Testing second-order perturbation theory for a quartic single well

(a) A particle on the line has H = −d²/dx² + V with V = x⁴/3 + x³/5 + x² + 4x/3 (ħ²/2m = 1). E₀ is its lowest energy. Let C be the energy through second order in P = x⁴/3 + x³/5 + 4x/3. First order is too high and the second-order term is negative, which suggests E₀ ≥ C. Prove or refute this.
(b) As in (a), with V = x⁴/3 + x³/5 + x² + 2x and P = x⁴/3 + x³/5 + 2x.

Bounds are rounded outwards (lower ones down, upper ones up), and in the proof C is rounded towards E₀. Gaps and percentages come from the rounded numbers as printed.

(a) Without P the state is φ = e^(−x²/2), at energy 1. Averaging over the normalized φ², x is Gaussian with mean 0 and variance 1/2, so ⟨x⟩ = 0, ⟨x²⟩ = 1/2, ⟨x³⟩ = 0, ⟨x⁴⟩ = 3/4, ⟨x⁵⟩ = 0, ⟨x⁶⟩ = 15/8, ⟨x⁷⟩ = 0 and ⟨x⁸⟩ = 105/16. Then the first order is ⟨x⁴/3 + x³/5 + 4x/3⟩ = 1/4. The correction gφ solves −g″ + 2xg′ = −x⁴/3 − x³/5 − 4x/3 + 1/4, and matching powers gives g = −x⁴/24 − x³/30 − x²/8 − 23x/30. The second order is
  ⟨g(P − 1/4)⟩ = ⟨−x⁸/72 − 7x⁷/360 − 29x⁶/600 − 121x⁵/360 − 1349x⁴/7200 − 19x³/120 − 1427x²/1440 + 23x/120⟩ = −35/384 − 29/320 − 1349/9600 − 1427/2880 = −184/225
so C = 1 + 1/4 − 184/225 = 389/900 < 0.433.

For real W(x), integrating ‖ψ′ + Wψ‖² by parts gives H = A†A + U, with A = d/dx + W and U = V + W′ − W². As A†A ≥ 0, E₀ ≥ inf U, and a number lies under U if the difference can be written with no negative term. With W = bx + a, U = x⁴/3 + x³/5 + (1 − b²)x² + (4/3 − 2ab)x + b − a², and inf U is largest near a = 0.624 and b = 1.16. For W = 6x/5 + 3/5,
  W′ = 6/5 and W² = 36x²/25 + 36x/25 + 9/25
  U = x⁴/3 + x³/5 − 11x²/25 − 8x/75 + 21/25
  U − 5/8 = x⁴/3 + x³/5 − 11x²/25 − 8x/75 + 43/200 = (1/3)(x² + 3x/10 − 3/4)² + (3/100)(x + 13/18)² + 8/675 ≥ 0
so E₀ ≥ 5/8 = 0.625. That exceeds C, so the claim is true here.

Upper bound. The mean energy of any trial state is at least E₀. Take ψ = φ = e^(−2(x + 5/12)²/3), so that ψ′/φ = −4x/3 − 5/9. Averaging over the normalized φ², x is Gaussian with mean −5/12 and variance 3/8, so ⟨x⟩ = −5/12, ⟨x²⟩ = 79/144, ⟨x³⟩ = −935/1728 and ⟨x⁴⟩ = 17473/20736. Then
  kinetic = ⟨16x²/9 + 40x/27 + 25/81⟩ = 79/81 − 50/81 + 25/81 = 2/3
  potential = ⟨x⁴/3 + x³/5 + x² + 4x/3⟩ = 17473/62208 − 187/1728 + 79/144 − 5/9 = 10309/62208
and E₀ ≤ 2/3 + 10309/62208 = 51781/62208 < 0.833.

So 0.625 ≤ E₀ ≤ 0.833, a gap of 17% of the zero-point energy (1.26). Numerically (uncertified) E₀ ≈ 0.8224. On the same scale the lower bound misses it by 16%, and the upper by 0.84%. C ≈ 0.4322 lies below the numerical E₀ by 31% of that scale.

(b) Without P the state is φ = e^(−x²/2), at energy 1. Averaging over the normalized φ², x is Gaussian with mean 0 and variance 1/2, so ⟨x⟩ = 0, ⟨x²⟩ = 1/2, ⟨x³⟩ = 0, ⟨x⁴⟩ = 3/4, ⟨x⁵⟩ = 0, ⟨x⁶⟩ = 15/8, ⟨x⁷⟩ = 0 and ⟨x⁸⟩ = 105/16. Then the first order is ⟨x⁴/3 + x³/5 + 2x⟩ = 1/4. The correction gφ solves −g″ + 2xg′ = −x⁴/3 − x³/5 − 2x + 1/4, and matching powers gives g = −x⁴/24 − x³/30 − x²/8 − 11x/10. The second order is
  ⟨g(P − 1/4)⟩ = ⟨−x⁸/72 − 7x⁷/360 − 29x⁶/600 − 19x⁵/40 − 221x⁴/800 − 29x³/120 − 347x²/160 + 11x/40⟩ = −35/384 − 29/320 − 663/3200 − 347/320 = −221/150
so C = 1 + 1/4 − 221/150 = −67/300 < −0.223.

With W = ax², U = (1/3 − a²)x⁴ + x³/5 + x² + (2a + 2)x, and inf U is largest near a = −0.568. For W = −17x²/30,
  W′ = −17x/15 and W² = 289x⁴/900
  U = 11x⁴/900 + x³/5 + x² + 13x/15
  U + 21/100 = 11x⁴/900 + x³/5 + x² + 13x/15 + 21/100 = (11/900)(x² + 90x/11 + 4)² + (1/13)(x + 13/30)² + 229x²/32175 ≥ 0
so E₀ ≥ −21/100 = −0.21. That exceeds C, so the claim is true here.

Upper bound. Take ψ = φ = e^(−3(x + 2/3)²/4), so that ψ′/φ = −3x/2 − 1. Averaging over the normalized φ², x is Gaussian with mean −2/3 and variance 1/3, so ⟨x⟩ = −2/3, ⟨x²⟩ = 7/9, ⟨x³⟩ = −26/27 and ⟨x⁴⟩ = 115/81. Then
  kinetic = ⟨9x²/4 + 3x + 1⟩ = 7/4 − 2 + 1 = 3/4
  potential = ⟨x⁴/3 + x³/5 + x² + 2x⟩ = 115/243 − 26/135 + 7/9 − 4/3 = −334/1215
and E₀ ≤ 3/4 − 334/1215 = 2309/4860 < 0.476.

So −0.210 ≤ E₀ ≤ 0.476, a gap of 49% of the zero-point energy (1.39). Numerically (uncertified) E₀ ≈ 0.4596. On the same scale the lower bound misses it by 48%, and the upper by 1.2%. C ≈ −0.2233 lies below the numerical E₀ by 49% of that scale.